Ground-state bootstrap of two coupled Kerr oscillators with one- and two-photon driving

Bosonic modes a and b have, with no cut-off on the number of quanta,
  H = a†²a² − 4a†a − (a†² + a²) + b†²b² − 2b†b − (b† + b) − (a†b + b†a).
Bound its lowest eigenvalue E₀ on both sides.

Bounds, including derived ones, are rounded outwards (lower ones down, upper ones up). Widths and growth factors come from the printed numbers, and keep two significant digits.

Means are taken in a ground state, averaged over complex conjugation, so they are real. The equations of motion are
  [a, H] = 2a†a² − 2a† − 4a − b
  [b, H] = 2b†b² − a − 2b − 1
Stationarity, ⟨[O, H]⟩ = 0, gives
  O = a: 2⟨a†a²⟩ − 6⟨a⟩ − ⟨b⟩ = 0
  O = b: 2⟨b†b²⟩ − ⟨a⟩ − 2⟨b⟩ − 1 = 0
  O = a²: 4⟨a†a³⟩ − 6⟨a²⟩ − 4⟨a†a⟩ − 2⟨ab⟩ − 2 = 0
  O = a†b: −2⟨a†b†a²⟩ + 2⟨b†²ab⟩ − ⟨a†a⟩ + 2⟨ab⟩ + 2⟨b†a⟩ + ⟨b†b⟩ − ⟨a⟩ = 0
  O = ab: 2⟨a†a²b⟩ + 2⟨b†ab²⟩ − ⟨a²⟩ − 6⟨ab⟩ − 2⟨b†a⟩ − ⟨b²⟩ − ⟨a⟩ = 0
No operator lowers the ground energy, so ⟨O†[H, O]⟩ ≥ 0:
  O = a: −2⟨a†²a²⟩ + 2⟨a²⟩ + 4⟨a†a⟩ + ⟨b†a⟩ ≥ 0
  O = a†: 2⟨a†²a²⟩ − 2⟨a²⟩ − ⟨b†a⟩ − 4 ≥ 0
  O = b: −2⟨b†²b²⟩ + ⟨b†a⟩ + 2⟨b†b⟩ + ⟨b⟩ ≥ 0
  O = b†: 2⟨b†²b²⟩ − ⟨b†a⟩ + 2⟨b†b⟩ − ⟨b⟩ − 2 ≥ 0
  O = a†a: 4⟨a²⟩ + ⟨b†a⟩ ≥ 0
  O = a†b: 2⟨a†²b†a²b⟩ − 2⟨a†b†²ab²⟩ + ⟨a†b†a²⟩ − 2⟨b†a²b⟩ + 2⟨a†b†ab⟩ − ⟨b†²ab⟩ − 2⟨b†²b²⟩ + ⟨a†ab⟩ + ⟨b†a⟩ − 2⟨b†b⟩ + ⟨b⟩ ≥ 0

For a short certificate, H equals −19.7 + v†Gv, where the positive pivots of G's Gaussian elimination show that it is a sum of squares:
  v = (a², b†b, a†a, b, a, b†, a†, 1), G = [0.2605, 0, 0, 0, −0.0137, 0, 0, −0.8586; 0, 1, 0, 0.4598, −0.1516, −0.4598, 0.1516, −2.265; 0, 0, 0.7395, −0.105, 0.3557, 0.105, −0.342, −2.841; 0, 0.4598, −0.105, 1.2427, −0.8628, 0, 0.0483, −1.076; −0.0137, −0.1516, 0.3557, −0.8628, 0.7482, −0.0483, −0.1414, −0.659; 0, −0.4598, 0.105, 0, −0.0483, 0.2873, −0.1372, 0.5358; 0, 0.1516, −0.342, 0.0483, −0.1414, −0.1372, 0.1943, 1.001; −0.8586, −2.265, −2.841, −1.076, −0.659, 0.5358, 1.001, 19.2184], pivots ≈ 0.26, 1.0, 0.74, 1.0, 0.011, 0.0097, 0.0036, 0.15
So E₀ ≥ −19.7.

By themselves, squares O†O with O above degree 2 add nothing, since their leading terms can't cancel. They count in the rows that impose both ⟨O†O⟩ ≥ 0 and ⟨O†[H, O]⟩ ≥ 0. The table has the least and greatest ⟨H⟩ that the constraints allow, for all O up to a degree, from exactly checked semidefinite duals. The width between them is relative to 1.63, the best upper bound's gain over the best coherent state, whose energy is about −16.884.

constraints | free moments | lower | upper | width | seconds
squares only | 37 | −18.550 | none | — | 0.03
both, degree 2 | 51 | −18.542 | −5.44 | 8.0 | 0.08
both, degree 3 | 120 | −18.514171 | −12.88 | 3.5 | 1
both, degree 4 | 228 | −18.51414761 | −13.31 | 3.2 | 26

A trial state with 30 oscillator states a mode gives E₀ ≤ −18.51414758. With constraints left out at degree 3, each bound's distance from the opposite end of the best interval, [−18.51414761, −18.51414758], grows by the factor in brackets:

restriction | lower | upper
O above degree 2 only annihilates | −18.525 (×460) | −6.43 (×2.1)
O above degree 2 has at most one creation operator | −18.5165 (×100) | −7.65 (×1.9)
no O above degree 2 mixes modes | −18.5155 (×58) | −10.48 (×1.4)
⟨O†[H, O]⟩ ≥ 0 only to degree 2, stationarity kept | −18.51473 (×25) | −8.07 (×1.9)
⟨O†O⟩ only to degree 2 | −18.528 (×590) | −11.79 (×1.2)

With ⟨H⟩ at most the trial state's energy, the constraints bound other means, beside uncertified values.

mean of | certified at degree 3 | an optimum with squares only
a†a | [3.61439, 3.61453] | 3.62
b†b | [2.29809, 2.29818] | 2.30
a†²a² | [11.33630, 11.33716] | 11.30
a† + a | [3.73516, 3.73550] | 3.64
a†² + a² | [6.34310, 6.34365] | 6.36
a†b + b†a | [5.48411, 5.48441] | 5.46
a†b† + ab | [5.19974, 5.20029] | 5.18
a†b†ab | [8.12357, 8.12401] | 8.13

The best coherent state, rounded to a = 1.8 and b = 1.4, gives E₀ ≤ −16.860. The ratio ⟨a†²a²⟩/⟨a†a⟩² is in [0.8676, 0.8679], so the number distribution is narrower than Poisson's. The variance of a + a† is in [0.6179, 0.6213], below the vacuum's 1. The covariance of a†a and b†b is negative, in [−0.1833, −0.1821].